Stark shift of 4-methoxypyridine at 30 kV/cm

Treat 4-methoxypyridine (SMILES COc1ccncc1), with the dihedral C–C–O–C near 0°, as a rigid rotor with principal axes a, b and c, ignoring nuclear spin and any torsion or inversion (whose tunnelling can average away a component of a real dipole). Its calculated dipole (B3LYP/def2-SVPD) is 3.23 D along the a axis and 0.68 D along the b axis. With no angular momentum about the field, a state is a function of the field's direction n = (x, y, z) in the frame (a, b, c). In GHz, with its rounded rotational constants, a coupling of 0.5034 per D·kV/cm and L = −i n×∇ on the unit sphere,

H = 5.3 L_x² + 1.56 L_y² + 1.21 L_z² − 48.8x − 10.3y.

Bound its lowest eigenvalue E, and how well 30 kV/cm orients the dipole. All claims are about this model, not about experiment.

Bounds, including derived ones and any figure marked "at least", are rounded outwards (lower ones down, upper ones up), and the field term's minimum is rounded down. Gaps and percentages come from the printed bounds.

The field term alone gives E ≥ −49.8752. To use the kinetic energy, take Barta's bound E ≥ min Hψ/ψ with ψ = exp(k·n). The linear part of this local energy is (2.77k_x − 48.8)x + (6.51k_y − 10.3)y, when k_z = 0, and the rest is −5.3(n×k)_x² − 1.56(n×k)_y² − 1.21(n×k)_z². Cancelling the linear part, with k ≈ (17.6, 1.58, 0), proves E ≥ −498, worse than before. The better choice k = (3.6, 0.6, 0) has

Hψ/ψ ≈ −38.828x − 6.394y − 0.436x² + 5.227xy − 15.682y² − 22.126z².

Add 22.13(x² + y² + z² − 1), which is zero, and complete the squares:

21.69(x + 0.1205y − 0.8949)² + 6.134(y − 0.1399)² + 0.0044z² − 39.623.

Done in exact fractions, this gives E ≥ −39.63.

From above, k = (4.1, 0.66, 0) has |⟨n⟩| = coth 2|k| − 1/(2|k|) = 0.8795989, with |k| = 4.152782, and energy (0.8795989/4.152782)(1.385·4.1² + 3.255·0.66² − 48.8·4.1 − 10.3·0.66). Hence E ≤ −38.587.

For a convergent ladder, keep the spherical harmonics up to J, and within the rest replace the field term by its minimum, about −49.8752. That lowers H and leaves only shell J + 1 coupled; higher shells lie above 1.21(J + 2)(J + 3) − 49.8752. At J = 0 the coupled levels solve E = −48.8²/[3(−47.11 − E)] − 10.3²/[3(−43.37 − E)], the rest of shell 1 lies at −43.02, and the bound is the least of all these.

J | lower | Ritz (upper) | gap/|E| | time
0 | −61 | 0 | 158% | 4 ms
1 | −57 | −27 | 78% | 7 ms
2 | −50 | −35 | 39% | 5 ms
3 | −41.8 | −37.9 | 10% | 6 ms
4 | −38.85 | −38.50 | 0.91% | 7 ms
5 | −38.626 | −38.602 | 0.062% | 10 ms
6 | −38.6137 | −38.6125 | 0.0031% | 10 ms
7 | −38.613196 | −38.613152 | 0.00011% | 10 ms
8 | −38.613181 | −38.613178 | 7.8×10⁻⁶% | 20 ms

So the exponentials miss E by 2.6% from below and 0.068% from above, and the ladder passes them at J = 4 and J = 5. Second-order perturbation theory, −(48.8²/2.77 + 10.3²/6.51)/3 = −292, is too low by at least 250. Harmonic libration about the field, with quanta 10.99 and 13.10, gives half their sum less 49.8752, or −37.83, too high by at least 0.78. Taken alone, the dipole along a gives [−37.887, −37.886] and the dipole along b gives [−3.9360, −3.9359]; their sum is too low by at least 3.2.

E is concave in the field, and its slope against the relative field is −√(48.8² + 10.3²)⟨cos⟩, for the angle between dipole and field. At 29.7 and 30.3 kV/cm it is at least −38.17482 and −39.05185, against at most −38.61317 midway. So (−38.17482 + 38.61317)/0.01 ≤ √(48.8² + 10.3²)⟨cos⟩ ≤ (−38.61317 + 39.05185)/0.01, and for 4-methoxypyridine ⟨cos⟩ lies in [0.87889, 0.87956]. The last Ritz state has ⟨n⟩ = (0.869, 0.141, 0), uncertified, for a dipole along (0.978, 0.207, 0). The next eigenvalue of this H, 2.77 above E without a field, lies in [−24.11985, −24.11980] by the last row's matrices, which is 14.4933 to 14.4934 above it.

Gaps and ratios use the printed bounds unless stated. Intermediate decimals and uncertified values are each rounded from full precision. The comparisons with E use the table's best bounds, which are tighter than the worked exponentials'.